The ground-state spin of Cr₆V₄ as a 10-site fragment of the kagome lattice

Sites 1, 4, 5, 7, 8, 9 are Cr³⁺ (s = 3/2); sites 2, 3, 6, 10 are V⁴⁺ (s = 1/2). H = Σ J Sᵢ·Sⱼ over 12 bonds (model values, cm⁻¹):
J = 60 on 2–3, 3–6
J = 30 on 3–4, 4–6, 6–7, 9–10
J = 4 on 1–4, 1–5, 4–5, 7–8, 7–9, 8–9
Without diagonalizing, which total spin from 0 to 11 has the least energy E(S)? M is the total Sᶻ.

Bounds are rounded outwards (lower ones down, upper ones up) unless marked “about”. Differences and the percentage come from the printed bounds.

Lieb–Mattis fails on the loop 1–4–5–1, with its 3 antiferromagnetic bonds. A best collinear state turns 3, 5, 6, 9 down and frustrates 1–4, 3–6, 7–8, for an energy −174 + 2×33 = −108 and |M| = 3. Others tie with it at |M| = 0, 1 and 2.

S(A) sums the spins on the sites A, and a ⊗ b → c gives the sizes of two spins and of their sum. In a coupled state Sᵢ acts as gᵢS(A) (projection theorem), with g = 1 at first. Joining A to B adds the energy K times the product S(A)·S(B), where K = Σ J gᵢgⱼ over the bonds between them:
  Align S(4,7) to 3: g = 1/2.
  S₁ with S₅, 3/2 ⊗ 3/2 → 1: product (2 − 3.75 − 3.75)/2 = −2.75, K = 4, energy −11; g scales by 1/2 and 1/2.
  S₂ with S₃, 1/2 ⊗ 1/2 → 0: product (0 − 0.75 − 0.75)/2 = −0.75, K = 60, energy −45.
  S₉ with S₁₀, 3/2 ⊗ 1/2 → 1: product (2 − 3.75 − 0.75)/2 = −1.25, K = 30, energy −37.5; g scales by (3.75 − 1.25)/2 = 5/4 and −1/4.
  S₈ with S(9,10), 3/2 ⊗ 1 → 3/2: product (3.75 − 3.75 − 2)/2 = −1, K = 4×(5/4) = 5, energy −5; g scales by (3.75 − 1)/3.75 = 11/15 and 4/15.
  S₆ with S(8,9,10), 1/2 ⊗ 3/2 → 2: product (6 − 0.75 − 3.75)/2 = 0.75, K = 0, energy 0; g scales by (0.75 + 0.75)/6 = 1/4 and 3/4.
  S(1,5) with S(6,8,9,10), 1 ⊗ 2 → 3: product (12 − 2 − 6)/2 = 2, K = 0, energy 0; g scales by (2 + 2)/12 = 1/3 and 2/3.
  S(1,5,6,8,9,10) with S(4,7), 3 ⊗ 3 → 0: product (0 − 12 − 12)/2 = −12, K = 3×4×(1/6)×(1/2) + 2×30×(1/6)×(1/2) + 4×(11/30)×(1/2) = 101/15, energy −80.8.
So min E ≤ −11 − 45 − 37.5 − 5 − 80.8 = −179.3, with S = 0. A matrix-product state certifies E(0) ≤ −188.47. Any sector with a lower bound above that is out.

Split H − 20M into solvable pieces, whose minima add up to a lower bound. M′ is a piece's own M:
  2 S₁·S₅ − 6M′ is least at 3/2 ⊗ 3/2 → 2: 2×(−0.75) − 6×2 = −13.5
  19 S₂·S₃ − 19M′ is least at 1/2 ⊗ 1/2 → 0: 19×(−0.75) − 19×0 = −14.25
  22 S₉·S₁₀ is least at 3/2 ⊗ 1/2 → 1: 22×(−1.25) = −27.5
  7 S₃·S(2,4) − M′ is least at 1/2 ⊗ 2 → 3/2: 7×(−1.5) − 1×(3/2) = −12
  11 S₃·S(2,6) is least at 1/2 ⊗ 1 → 1/2: 11×(−1) = −11
  23 S₃·S(2,4,6) is least at 1/2 ⊗ 5/2 → 2: 23×(−1.75) = −40.25
  2 S₄·S(1,6) − 5M′ is least at 3/2 ⊗ 2 → 3/2: 2×(−3) − 5×(3/2) = −13.5; likewise S₄·S(5,6)
  26 S₆·S(3,4,7) is least at 1/2 ⊗ 7/2 → 3: 26×(−2.25) = −58.5
  4 S₇·S(6,8) − 10M′ is least at 3/2 ⊗ 2 → 3/2: 4×(−3) − 10×(3/2) = −27
  4 S₉·S(7,10) − 10M′ is least at 3/2 ⊗ 2 → 3/2: 4×(−3) − 10×(3/2) = −27
  4 S₉·S(8,10) − 10M′ is least at 3/2 ⊗ 2 → 3/2: 4×(−3) − 10×(3/2) = −27
  S(1,4,5)² − 9M′ is least at spin 7/2: 15.75 − 9×(7/2) = −15.75
Bonds in several pieces get their full J: 2×2 = 4 on 1–4, 1–5; 23 + 19 + 11 + 7 = 60 on 2–3; 23 + 7 = 30 on 3–4; 26 + 23 + 11 = 60 on 3–6; 26 + 2×2 = 30 on 4–6; 26 + 4 = 30 on 6–7; 22 + 2×4 = 30 on 9–10 (and bonds equivalent by symmetry). The pieces' fields total 9 + 6 + 5 = 20 on 1, 5; 19 + 1 = 20 on 2, 3; 9 + 2×5 + 1 = 20 on 4; 10 + 2×5 = 20 on 6; 2×10 = 20 on 7, 8, 9, 10. Subtract the squares' s(s+1) terms, 11.25. The sum is −13.5 − 14.25 − 27.5 − 12 − 11 − 40.25 − 2×13.5 − 58.5 − 27 − 27 − 27 − 15.75 − 11.25 = −312, so at M = S, E(S) ≥ −312 + 20S. That reaches −188.47 at S ≈ 6.18, and excludes S ≥ 7.

A moment bound minimizes ⟨H⟩ requiring only ⟨O†O⟩ ≥ 0 for spin polynomials O of a given degree (at degree 3, scalars and vectors on connected sites), and that S² acts as S(S+1) in the moments used. Optimality adds two facts about a sector's lowest state: ⟨[H, Sᵢ·Sⱼ×Sₖ]⟩ = 0, and ⟨[O, [H, O]]⟩ ≥ 0 for O = Σ c Sᵢ·Sⱼ. Certified bounds on E(S) (costs are for S = 0), with a dash where one wasn't run:
S | multiplets | degree 1 (37 moments, <0.1 s) ≥ | degree 2 (634, 0.5 s) ≥ | + optimality (634, 0.9 s) ≥ | + degree 3 (1438, 2 s) ≥ | trial ≤
0 | 458 | −262.72 | −189.98 | −189.71 | −189.12 | −188.47
1 | 1242 | −263.34 | −188.43 | −188.12 | −187.29 | −186.89
2 | 1690 | −260.35 | −184.32 | – | – | –
3 | 1738 | −254.64 | −177.60 | – | – | –
4 | 1467 | −246.24 | −168.27 | – | – | –
5 | 1043 | −235.15 | −156.38 | – | – | –
6 | 627 | −221.13 | −141.86 | – | – | –
The spins not listed are already excluded.

Degree 1 removes none; degree 2 removes S = 1 to 6. E(0) is enclosed to 0.65 cm⁻¹ (0.34% of 188.47). So the ground state has S = 0. The lowest level of another spin lies between −187.29 + 188.47 = 1.18 and −186.89 + 189.12 = 2.23 cm⁻¹ higher. In H − hM, no higher spin crosses before h = 1.18 cm⁻¹, about 1.3 T at g = 2 (0.9337 cm⁻¹ per tesla).

Uncertified, symmetrized ⟨Sᵢ·Sⱼ⟩ at S = 0 in the last relaxation (trial state in brackets), for one bond of each symmetry class: −1.48 (−1.15) on 1–4, −2.23 (−2.75) on 1–5, −0.66 (−0.66) on 2–3, −0.51 (−0.51) on 3–4, −0.02 (−0.01) on 3–6, −0.81 (−0.84) on 4–6, −1.05 (−1.04) on 6–7, −2.15 (−2.30) on 7–8, −0.74 (−1.23) on 7–9, −1.96 (−1.27) on 8–9, −1.25 (−1.25) on 9–10.